The lowest energy per electron in the attractive Hubbard model on a chain with triangles, pentagons and four sites per cell

Spin-½ electrons move on an infinite one-dimensional lattice with sites A, B, C and D in each cell. Each cell's bonds, with the far end's cell offset in brackets, are of four types:
  α: A–B
  β: B–C, B–D, B–C(1), B–D(1)
  γ: C–D
  δ: A–A(1)
Coordination numbers are 3 for A, C and D, and 5 for B.

  H = −Σ_bonds t T_ij + Σ_sites U d_i,

with T_ij = Σ_σ (c†_iσ c_jσ + h.c.), n_i = n_i↑ + n_i↓ and d_i = n_i↑ n_i↓. Here t = 1 and U = −4. What is the least x = x_c for which H + xN ≥ 0 at every electron number N? Then −x_c is the infimum of the energy per electron.

Bounds are rounded outwards (lower ones down, upper ones up), and Lanczos's values of Δ up; a tiny safety margin can shift even round values. Percentages come from the printed bounds.

A lower bound on x_c. A pair of energy Δ shows that x_c ≥ −Δ/2. At wave number k the one-electron levels solve ε⁴ + (2 cos k)ε³ − (6 + 4 cos k)ε² − (6 cos k + 4 cos 2k)ε + 5 + 8 cos k + 4 cos 2k = 0. Apply c†_A↑ c†_A↓ + 3 c†_B↑ c†_B↓ + 2 c†_C↑ c†_C↓ + 2 c†_D↑ c†_D↓, summed over the cells R with phase exp(ikR) at k = 0, to the empty lattice. Lanczos's recursion from this state has the diagonal elements −4, −65/34, ≈−0.72916, ≈−1.7485, ≈−0.66547 and squared couplings 136/9, ≈10.646, ≈9.7629, ≈7.5145. Numbers marked ≈ are rounded from exact fractions, which the later steps use. Two vectors give Δ = −201/68 − √(5041/4624 + 136/9) ≤ −6.9809, and further ones −7.6246, −7.8156 and −7.8647.
A larger basis has every configuration, up to translation, that H reaches in a few steps from a pair within one site. With 144 of them, the lowest Δ is about −7.899 at k = 0, −7.852 at π/6, −7.712 at π/3, −7.490 at π/2, −7.198 at 2π/3, −6.848 at 5π/6 and −6.469 at π. At k = 0 the proved bounds are:
steps | configurations | x_c is at least
1 | 18 | 3.5414
2 | 42 | 3.8454
3 | 64 | 3.9164
4 | 88 | 3.9376
6 | 144 | 3.9495
9 | 240 | 3.9502
Going on to 336 configurations adds nothing at this precision.
One electron at k = 0 has energy at most −3.6400, so x_c ≥ 3.64, which is no better.

An upper bound. Spread the terms of one cell of H + xN over equivalent places in a cluster operator h, or in several (I, II, …). The whole is then a positive sum of symmetric copies of these, so if the empty state is lowest in each, it is an exact ground state. The table has the least x for which this was proved, with each type of term's total shared equally and with the shares optimized. In equal sharing, each of several clusters counts once for every symmetric copy that it has per cell. The equivalent sites are C ~ D. Sites are named by position, so B1 is site B of cell 1.
row | sites | bonds | equal weights | optimized | excess over 3.9502 | seconds
(a) | A0 B0; C0 D0; B0 C0; A0 A1 | 1α; 1γ; 1β; 1δ | 5.001 | 4.742 | 20% | 0.1
(b) | B0 C0 D0; A0 B0 A1 | 2β 1γ; 1α 1δ | 5.426 | 4.504 | 14% | 0.1
(c) | A0 B0 C0 D0; A0 B0 A1 C1 | 1α 2β 1γ; 1α 1β 1δ | 5.518 | 4.422 | 12% | 0.2
(d) | A0 B0 C0 D0; A0 A1 B1 A2 | 1α 2β 1γ; 1α 2δ | 5.014 | 4.418 | 12% | 0.2
(e) | A0 B0 A1 C1 D1 | 1α 2β 1γ 1δ | 4.454 | 4.384 | 11% | 0.1
(f) | A0 B0 A1 B1 C1 D1 | 2α 4β 1γ 1δ | 4.226 | 4.226 | 7.0% | 0.2
(g) | A0 B0 C0 A1 B1 C1 D1 | 2α 5β 1γ 1δ | 4.524 | 4.165 | 5.4% | 1
(h) | A0 B0 A1 B1 C1 D1 A2 | 2α 4β 1γ 2δ | 4.274 | 4.206 | 6.5% | 0.9
(i) | A0 B0 C0 D0 A1 B1 C1 D1 | 2α 6β 2γ 1δ | 4.374 | 4.118 | 4.2% | 5
(j) | A0 A1 B1 A2 B2 C2 D2 A3 | 2α 4β 1γ 3δ | 4.335 | 4.197 | 6.2% | 4

Row (a), with sites numbered from 1 as listed, has bonds α 12 in I, γ 12 in II, β 12 in III and δ 12 in IV. At x = 4.75, take
  h on I = −T_12 − 3.286 d_1 + 0.298 d_2 + 2.558 n_1 + 0.393 n_2.
  h on II = −T_12 − 0.721(d_1 + d_2)/2 + 2.194(n_1 + n_2)/2.
  h on III = −4 T_12 − 4.298 d_1 − 7.279 d_2 + 4.357 n_1 + 7.306 n_2.
  h on IV = −T_12 − 0.714(d_1 + d_2)/2 + 2.192(n_1 + n_2)/2.
With 1, 2, … electrons the lowest levels are all positive: about 0.002, 0.004, 1.71, 2.91 on I; 0.10, 0.006, 1.93, 3.67 on II; 1.57, 0.02, 7.71, 11.75 on III; 0.10, 0.006, 1.93, 3.67 on IV. So x_c ≤ 4.75. The table's 4.742 has a separate certificate, not shown, with less rounded coefficients.

Row (b) has bonds β 12 13, γ 23 in I and α 12, δ 13 in II. At x = 4.51, take
  h on I = −4(T_12 + T_13)/2 − T_23 − 3.993 d_1 − 8(d_2 + d_3)/2 + 4.003 n_1 + 9.02(n_2 + n_3)/2.
  h on II = −T_12 − T_13 − 3.154 d_1 − 0.846 d_3 − 0.007 d_2 + 3.391 n_1 + 1.119 n_3 + 0.507 n_2.
The levels are all positive: about 0.92, 0.01, 4.43, 6.58, 11.45, 14.05 on I; 0.08, 0.006, 0.71, 1.15, 4.29, 6.03 on II. So x_c ≤ 4.51. The table's 4.504 has a separate certificate.

Row (e) has bonds α 12, β 24 25, γ 45, δ 13. At x = 4.39, take
  h = −T_12 − 4(T_24 + T_25)/2 − T_45 − T_13 − 4.762 d_1 + 0.762 d_3 − 4 d_2 − 8(d_4 + d_5)/2 + 4.091 n_1 + 0.299 n_3 + 4.39 n_2 + 8.78(n_4 + n_5)/2.
The levels are all positive: about 0.02, 0.01, 0.10, 0.75, 3.30, 4.86, 9.02, 11.05, 16.16, 19.12. So x_c ≤ 4.39. The table's 4.384 has a separate certificate.

Row (f) has bonds α 12 34, β 25 26 45 46, γ 56, δ 13. At x = 4.23, take
  h = −(T_12 + T_34)/2 − 4(T_25 + T_26 + T_45 + T_46)/4 − T_56 − T_13 − 4(d_1 + d_3)/2 − 4(d_2 + d_4)/2 − 8(d_5 + d_6)/2 + 4.23(n_1 + n_3)/2 + 4.23(n_2 + n_4)/2 + 8.46(n_5 + n_6)/2.
The levels are all positive: about 0.38, 0.005, 1.03, 1.14, 2.51, 2.96, 5.30, 6.69, 10.34, 12.18, 16.06, 17.84. So x_c ≤ 4.23. The table's 4.226 has a separate certificate.

Row (i) is best, and equal weights reach only 4.226. Result: 3.9502 ≤ x_c ≤ 4.118. So no larger complex can lie more than 0.1678 per electron below the best of the trial states. The upper bound comes from row (i), by a separate certificate that is not shown.